Exactly solvable pieces for the spin-3/2 Heisenberg model on the centred pyrochlore lattice, J = (−1, 1)

Spins 3/2 sit on the infinite centred pyrochlore lattice (an extra site inside every tetrahedron). Its 3D cell has six sites (A1 to A4, B1, B2), and A2(0,1,0) is A2 shifted by (0,1,0) cells. Each cell's 20 bonds form two symmetry classes:
class 1, J₁ = −1: A1–A2, A1–A2(0,1,0), A1–A3, A1–A3(1,0,0), A1–A4, A1–A4(0,0,−1), A2–A3, A2–A3(1,−1,0), A2–A4, A2–A4(0,−1,−1), A3–A4, A3–A4(−1,0,−1) (making a connected net)
class 2, J₂ = 1: A1–B1, A1–B2, A2–B1(0,−1,0), A2–B2, A3–B1(−1,0,0), A3–B2, A4–B1(0,0,1), A4–B2 (spokes, making a connected net)
H = Σ J Sᵢ·Sⱼ counts each bond once, with ħ = 1. Bound the ground-state energy per site, e.

Decimal bounds are rounded outwards (lower ones down, upper ones up). Gaps and percentages come from the printed numbers.

Let cₖ be the mean of ⟨S·S⟩ over class k. The classes have 2 and 4/3 bonds per site, so e = −2c₁ + (4/3)c₂. An operator inequality on a small piece, averaged over its symmetry copies, constrains c₁ and c₂ in any state. Minimizing e under such constraints gives a lower bound. A piece's sites are numbered as listed, and a sum of spins shares its letter with its quantum number.

Single bonds allow −15/4 ≤ c₁, c₂ ≤ 9/4, so e ≥ −19/2, with the optimum c = (9/4, −15/4).

Stars.
(a) On the four-arm star {B1, A1, A2(0,1,0), A3(1,0,0), A4(0,0,−1)}, K = S₂+S₃+S₄+S₅ and T = S₁+K give S₁·K = (1/2)T(T+1) − (1/2)K(K+1) − 15/8, with minimum −21/2 at (K, T) = (6, 9/2) (next −9 at (5, 7/2), then −15/2 at (4, 5/2)). Its four bonds of class 2 give 4c₂ ≥ −21/2, which the last optimum's −15 violates.
By c₁ ≤ 9/4 and (a), e = 2(−c₁) + (1/3)(4c₂) ≥ −9/2 − 7/2 = −8, now at c = (9/4, −21/8).

Simplices gain nothing, as c = (9/4, −21/8) still satisfies all 4 inequalities kept for these pieces, which aren't listed here.

Complete multipartite pieces gain nothing, as c = (9/4, −21/8) still satisfies all 4 inequalities kept for these pieces, which aren't listed here.

Pieces with weighted inner bonds.
(b) On the bow tie {B1, A1, A4(0,0,−1), A2(0,1,0), A3(1,0,0)}, K = S₂+S₃, L = S₄+S₅, M = K+L and T = S₁+M give 2S₁·M + S₄·S₅ + S₂·S₃ = T(T+1) − M(M+1) + (1/2)L(L+1) + (1/2)K(K+1) − 45/4, with minimum −33/2 at (K, L, M, T) = (2, 2, 4, 5/2), (2, 3, 5, 7/2) and (3, 3, 6, 9/2) (next −31/2 at (1, 2, 3, 3/2) and (1, 3, 4, 5/2)), up to swapping like groups of sites. Its bonds 2–3, 4–5 (class 1) and 1–2, 1–3, 1–4, 1–5 (class 2), counted with their weights, give 2c₁ + 8c₂ ≥ −33/2, which the last optimum's −33/2 just meets.
They gain nothing, as c = (9/4, −21/8) still satisfies all 190 inequalities kept for these pieces. The others aren't listed here.

Trial states give upper bounds.
Put B1 and B2 down and A1, A2, A3 and A4 up in every cell. Then 0 of 12 and 8 of 8 bonds are antiparallel, so c = (9/4, −9/4) and e ≤ −15/2 = −7.5.
On each antiparallel bond, with i up and j down, now apply exp(−2iθ SˣᵢSʸⱼ), and write s = sin θ, u = cos θ. These gates commute, and a partner of spin S shortens a site's mean spin by u^(2S). Summing 2S over a site's partners gives m = 6 (A1, A2, A3, A4) and 12 (B1, B2). With g = uᵐ⁻¹, a gated bond's ⟨S·S⟩ is multiplied by gᵢgⱼ + s(gᵢ + gⱼ), and any other's by u^(2S) for each partner that its ends don't share:
  c₁ = (9/4)u⁶
  c₂ = −(9/4)u¹⁶ − (9/4)su⁵ − (9/4)su¹¹
At s = 0.08, c ≈ (2.2070759, −2.4882361) and e ≤ −7.7317.

Each row keeps the pieces above it, except in the last column. Gaps run from the exact fractions above to the −7.7317 of the gated state, relative to its magnitude.
pieces added | inequalities kept for these pieces (the strongest for each left side) | e ≥ | gap | e ≥ from these and single bonds
single bonds | 4 | −9.5000 | 23% | −9.5000
stars | 6 | −8.0000 | 3.5% | −8.0000
simplices | 4 | −8.0000 | 3.5% | −9.5000
complete multipartite pieces | 4 | −8.0000 | 3.5% | −9.5000
pieces with weighted inner bonds | 190 | −8.0000 | 3.5% | −8.0000
The last column also rests on:
  for pieces with weighted inner bonds, e = (7/3)(−c₁) + (1/6)(2c₁ + 8c₂) ≥ −21/4 − 11/4 = −8
Of the inequalities kept in all rows together, 202 aren't printed above, as no bound in the table needs them.

So −8.0000 ≤ e ≤ −7.7317. The gated state leaves slack 0.0429 in c₁ ≤ 9/4 and 0.5471 in (a). Multiplied by 2 and 1/3, that is 32% and 68% of the gap of 0.2683. With e ≤ −7.7317, the inequalities above force c₁ ≥ 2.135; −2.625 ≤ c₂ ≤ −2.423. Separable pairs have c₂ ≥ −9/4, so there are entangled bonds in class 2.